Shooting with a truncated series for a quartic-plus-sextic potential on the half-line

(a) A particle on the half-line x > 0, with ψ(0) = 0, has H = −d²/dx² + V with V = x⁶/20 + 2x⁴ (ħ²/2m = 1). E₀ is its lowest energy. Enclose E₀ with a few terms of a Taylor series.
(b) As in (a), with V = x⁶/5 + 2x⁴.
(c) As in (a), with V = x⁶/2 + 2x⁴.

(a) Writing ψ = xf(x) makes f a radial function in 3 dimensions, with ∇²f = f″ + 2f′/x and weight x².

Solve (H − E)Pφ = 0 by a series P = Σcₙxⁿ with c₀ = 1, and cut it off, leaving (H − E)Pφ = Rφ. If P > 0 and R ≥ 0, Barta's inequality gives E₀ ≥ E. If R ≤ 0 up to a first zero of P, then Pφ cut off there is a trial state, and E₀ ≤ E.

With E = 4 and φ = e^(−5x²/4), n(n + 1)cₙ = (5n − 13/2)cₙ₋₂ − (25/4)cₙ₋₄ + 2cₙ₋₆ + (1/20)cₙ₋₈. So c₂ = (7/2)/6 = 7/12 and c₄ = (63/8 − 25/4)/20 = 13/160. Stopping there,
  P = 13x⁴/160 + 7x²/12 + 1 > 0
  R = 13x¹⁰/3200 + 23x⁸/120 + 1361x⁶/1920 + 253x⁴/960 ≥ 0
so E₀ ≥ 4.

With E = 5 and φ = e^(−x²), n(n + 1)cₙ = (4n − 7)cₙ₋₂ − 4cₙ₋₄ + 2cₙ₋₆ + (1/20)cₙ₋₈. So c₂ = 1/6 and c₄ = (3/2 − 4)/20 = −1/8. Stopping there,
  P(2) = 1 + 2/3 − 2 < 0
  −R = x¹⁰/160 + 29x⁸/120 − 53x⁶/60 + 19x⁴/24 = (1/160)x⁶(x² − 2)² + (4/15)x⁴(x² − 109/64)² + 93x⁴/5120 ≥ 0 up to x = 2
so E₀ ≤ 5.

So 4.00 ≤ E₀ ≤ 5.00, a gap of 21% of the zero-point energy. Numerically (uncertified) E₀ ≈ 4.845. On the same scale the lower bound misses it by 17%, and the upper by 3.2%.

(b) With E = 9/2 and φ = e^(−3x²/2), n(n + 1)cₙ = (6n − 15/2)cₙ₋₂ − 9cₙ₋₄ + 2cₙ₋₆ + (1/5)cₙ₋₈. So c₂ = (9/2)/6 = 3/4 and c₄ = (99/8 − 9)/20 = 27/160. Stopping there,
  P = 27x⁴/160 + 3x²/4 + 1 > 0
  R = 27x¹⁰/800 + 39x⁸/80 + 29x⁶/160 + 19x⁴/320 ≥ 0
so E₀ ≥ 9/2 = 4.5.

With E = 21/4 and φ = e^(−x²), n(n + 1)cₙ = (4n − 29/4)cₙ₋₂ − 4cₙ₋₄ + 2cₙ₋₆ + (1/5)cₙ₋₈. So c₂ = (3/4)/6 = 1/8 and c₄ = (35/32 − 4)/20 = −93/640. Stopping there,
  P(2) = 1 + 1/2 − 93/40 < 0
  −R = 93x¹⁰/3200 + 17x⁸/64 − 33x⁶/32 + 2391x⁴/2560 = x⁴(x² − 5/3)²(93x²/3200 + 53/160) + (1/32)x⁴(x² − 1/8)² + 1231x⁴/92160 ≥ 0 up to x = 2
so E₀ ≤ 21/4 = 5.25.

So 4.50 ≤ E₀ ≤ 5.25, a gap of 15% of the zero-point energy. Numerically (uncertified) E₀ ≈ 5.000. On the same scale the lower bound misses it by 10%, and the upper by 5.0%.

(c) With E = 9/2 and φ = e^(−3x²/2), n(n + 1)cₙ = (6n − 15/2)cₙ₋₂ − 9cₙ₋₄ + 2cₙ₋₆ + (1/2)cₙ₋₈. So c₂ = (9/2)/6 = 3/4 and c₄ = (99/8 − 9)/20 = 27/160. Stopping there,
  P = 27x⁴/160 + 3x²/4 + 1 > 0
  R = 27x¹⁰/320 + 57x⁸/80 + 77x⁶/160 + 19x⁴/320 ≥ 0
so E₀ ≥ 9/2 = 4.5.

With E = 5 and φ = e^(−x²), n(n + 1)cₙ = (4n − 7)cₙ₋₂ − 4cₙ₋₄ + 2cₙ₋₆ + (1/2)cₙ₋₈. So c₂ = 1/6, c₄ = (3/2 − 4)/20 = −1/8, c₆ = (−17/8 − 2/3 + 2)/42 = −19/1008 and c₈ = (−475/1008 + 1/2 + 1/3 + 1/2)/72 = 869/72576. Stopping there,
  P = 869x⁸/72576 − 19x⁶/1008 − x⁴/8 + x²/6 + 1 = (x² − 3)²(869x⁴/72576 + 641x²/12096 + 229/2688) + 45x²/224 + 209/896 > 0
  R = 869x¹⁴/145152 + 527x¹²/36288 − 2687x¹⁰/18144 + 7351x⁸/24192 = x⁸(x² − 3)²(869x²/145152 + 7351/217728) + 227x¹²/13608 + 29x¹⁰/48384 ≥ 0
so E₀ ≥ 5.

With E = 11/2 and φ = e^(−3x²/2), n(n + 1)cₙ = (6n − 17/2)cₙ₋₂ − 9cₙ₋₄ + 2cₙ₋₆ + (1/2)cₙ₋₈. So c₂ = (7/2)/6 = 7/12, c₄ = (217/24 − 9)/20 = 1/480 and c₆ = (11/192 − 21/4 + 2)/42 = −613/8064. Stopping there,
  P(2) = 1 + 7/3 + 1/30 − 613/126 < 0
  −R = 613x¹²/16128 + 761x¹⁰/5040 − 13171x⁸/13440 + 109247x⁶/80640 = x⁶(x² − 2)²(613x²/16128 + 6109/20160) + 3229x⁸/40320 + 11503x⁶/80640 ≥ 0 up to x = 2
so E₀ ≤ 11/2 = 5.5.

So 5.00 ≤ E₀ ≤ 5.50, a gap of 9.5% of the zero-point energy. Numerically (uncertified) E₀ ≈ 5.260. On the same scale the lower bounds 4.50 and 5.00 miss it by 14% and 4.9%, and the upper by 4.6%.